Choosing moments to bound the energy of a seven-site cluster with 10 bonds in the Hubbard model

The seven sites have one orbital each, and the 10 bonds are 1–2–3–4–5–6, 1–4, 1–5, 2–5, 3–5 and 5–7. The Hamiltonian is H = −t Σ hᵢⱼ + U Σ nᵢ↑nᵢ↓, where hᵢⱼ = Σσ (c†ᵢσ cⱼσ + h.c.) hops along a bond. Here t = 1 and U = 4, so energies are in units of t.

E₀ is the lowest energy of this finite lattice model with nine electrons. Which of 10 families of constraints raise a lower bound on it most cheaply?

Bounds are rounded outwards (lower ones down, upper ones up), and in the table of candidates, shares between 1.5% and 2% are rounded down. Unless stated otherwise, gaps and percentages come from the printed numbers.

The one-electron levels are −3.414, −0.586, 0 (three times) and 2 (twice), so nine free electrons leave an open shell, with five in the three orbitals at 0, at a total of −8.00. With the interaction, the best determinant found gives E₀ ≤ 2.8884004, and a Lanczos vector of spin 1/2 over 735 determinants gives E₀ ≤ 2.0947482. Their difference, 0.7936522, serves as the correlation energy.

A ground state chosen with total Sᶻ = ½ makes the matrix ⟨A†B⟩ positive semidefinite for A, B in any list of operators, and has ⟨A†(Σnᵢ − 9)⟩ = ⟨A†(Sᶻ − ½)⟩ = 0, so the least ⟨H⟩ under these conditions is a lower bound. The first list has 1, cᵢσ, nᵢ, nᵢ↑nᵢ↓, cᵢ↑cᵢ↓, the spins Sᵢ and their adjoints. Averaging over the 16 permutations of the sites that preserve H leaves 78 unknown moments, and the bound is 0.0425738. No state has the optimal moments found. They make site 5 empty, single and double with probabilities p₀ = 0.000, p₁ = 1.000 and p₂ = 0.000, for which Cauchy–Schwarz limits √(⟨h₁₅⟩² + ⟨h₂₅⟩² + ⟨h₃₅⟩² + ⟨h₄₅⟩² + ⟨h₅₆⟩² + ⟨h₅₇⟩²) to √(8p₁)(√p₀ + √p₂) = 0.00, yet they have √(0.543² + 0.543² + 0.543² + 0.543² + 1.188² + 1.188²) = 2.00.

At site 1 the equations of motion are
  [c₁↑, H] = −c₂↑ − c₄↑ − c₅↑ + 4n₁↓c₁↑,
  [n₁↓c₁↑, H] = 4n₁↓c₁↑ − (n₁↓c₂↑ − S⁻₁c₂↓ + c†₂↓c₁↑c₁↓) − (n₁↓c₄↑ − S⁻₁c₄↓ + c†₄↓c₁↑c₁↓) − (n₁↓c₅↑ − S⁻₁c₅↓ + c†₅↓c₁↑c₁↓).
They suggest some of these 10 candidates, each taken together with adjoints, spin-rotated images and i ↔ j:
- Hubbard operators: nᵢ↓cᵢ↑ on the 7 sites
- bond hops: c†ᵢσ cⱼσ′ on the 10 bonds
- bond pairs: cᵢσ cⱼσ′ on the 10 bonds
- spin-dressed electrons: Sᶻᵢcⱼ↑ + S⁻ᵢcⱼ↓ on the 10 bonds
- charge-dressed electrons: nᵢcⱼ↑ on the 10 bonds
- pair-dressed holes: c†ⱼ↓cᵢ↑cᵢ↓ on the 10 bonds
- spin-3/2 operators: S⁺ᵢcⱼ↓ on the 10 bonds
- electron triples: cᵢ↑cᵢ↓cⱼ↑ on the 10 bonds
- distant spin dressings: Sᶻᵢcₖ↑ + S⁻ᵢcₖ↓ on the 11 pairs i, k two bonds apart
- two-site density matrices: ρ ⪰ 0 on the 10 bonds

Each round tries every candidate left. The table gives the share of the remaining gap that it closes, and in brackets the moments that it adds. Of those that close at least 2% and a third of the round's largest share, the best per added moment is kept. A row ends when its family is kept. We stop after six rounds. Figures for sets whose bounds aren't printed use unrounded values.

candidate | round 1 | round 2 | round 3 | round 4 | round 5 | round 6
Hubbard operators | 82% (30)
bond hops | 60% (120) | 5% (110) | 14% (96) | 13% (63) | 10% (41) | 13% (33)
bond pairs | 31% (68) | 1.5% (58) | 0.3% (58) | 0% (44) | 0.2% (32) | 6% (19)
spin-dressed electrons | 0% (103) | 45% (112) | 73% (176)
charge-dressed electrons | 34% (95) | 16% (101) | 26% (169) | 47% (164)
pair-dressed holes | 36% (82) | 12% (100) | 10% (159) | 20% (166) | 46% (182)
spin-3/2 operators | 0% (147) | 5% (158) | 3% (221) | 26% (126) | 33% (144) | 27% (159)
electron triples | 0% (93) | 0% (81) | 0.1% (81) | 1% (69) | 2% (57) | 17% (10)
distant spin dressings | 0% (93) | 50% (99)
two-site density matrices | 36% (16) | 11% (0) | 4% (0) | 14% (0) | 3% (0) | 1.8% (0)

round | added | moments | largest block | seconds for the kept set | E₀ ≥ | gap/correlation energy
1 | Hubbard operators | 108 | 8 | 0.09 | 1.7303544 | 46%
2 | distant spin dressings | 207 | 10 | 0.2 | 1.9114935 | 23%
3 | spin-dressed electrons | 383 | 16 | 0.5 | 2.0447979 | 6.3%
4 | charge-dressed electrons | 547 | 21 | 1.2 | 2.0680474 | 3.4%
5 | pair-dressed holes | 729 | 27 | 1.5 | 2.0801965 | 1.8%
6 | electron triples | 739 | 27 | 1.2 | 2.0826209 | 1.5%

The distant spin dressings work together with the Hubbard operators: they raise the bound by under 0.001 in round 1, but by 0.1811391 in round 2. Once the Hubbard operators are in, the gain from bond hops falls from 1.233 to 0.019. Leaving one family out of the final set multiplies its gap by 17 (Hubbard operators), 6.9 (distant spin dressings), 6.5 (spin-dressed electrons), 1.73 (charge-dressed electrons), 2.1 (pair-dressed holes) and 1.20 (electron triples).

Here are some uncertified moments of the optima found, beside the symmetry-averaged trial state's. Spin correlations are left out where the energy needn't fix them yet.

moment | round 1 | round 2 | round 6 | trial state
⟨n₁⟩ | 1.314 | 1.396 | 1.405 | 1.411
⟨n₅⟩ | 1.195 | 1.127 | 1.086 | 1.082
⟨n₆⟩ | 1.275 | 1.144 | 1.146 | 1.138
⟨n₁↑n₁↓⟩ | 0.339 | 0.420 | 0.430 | 0.436
⟨n₅↑n₅↓⟩ | 0.272 | 0.220 | 0.216 | 0.215
⟨n₆↑n₆↓⟩ | 0.285 | 0.164 | 0.172 | 0.164
⟨h₁₂⟩ | 0.813 | 0.775 | 0.754 | 0.755
⟨h₁₅⟩ | 0.435 | 0.500 | 0.530 | 0.534
⟨h₅₆⟩ | 1.039 | 0.955 | 0.951 | 0.949
⟨S₁·S₂⟩ | – | – | −0.067 | −0.067
⟨S₁·S₅⟩ | – | – | −0.030 | −0.030
⟨S₅·S₆⟩ | – | – | −0.229 | −0.232

With the multipliers checked in interval arithmetic, the families kept give 2.0826209 ≤ E₀ ≤ 2.0947482. For other values of U, here is the bracket with the first list and Hubbard operators, and the share of it that one more family closes.

U | −8 | −2 | 1 | 2 | 8 | 16
E₀ ≤ | −36.130 | −14.314 | −5.253 | −2.674 | 10.818 | 27.307
E₀ ≥ | −37.327 | −14.629 | −5.307 | −2.832 | 10.171 | 26.448
bond hops | 3% | 3% | 0.1% | <0.1% | 12% | 9%
bond pairs | 0% | 0% | 0% | 0% | 0% | 0%
spin-dressed electrons | 8% | 4% | 31% | 37% | 53% | 56%
charge-dressed electrons | 23% | 10% | 15% | 15% | 28% | 34%
pair-dressed holes | 20% | 16% | 11% | 11% | 12% | 5%
spin-3/2 operators | 7% | 2% | 5% | 6% | 2% | 1%
electron triples | 0% | 0% | 0% | 0% | 0% | 0%
distant spin dressings | 9% | 25% | 59% | 57% | 42% | 31%
two-site density matrices | 12% | 7% | 0.1% | 3% | 20% | 22%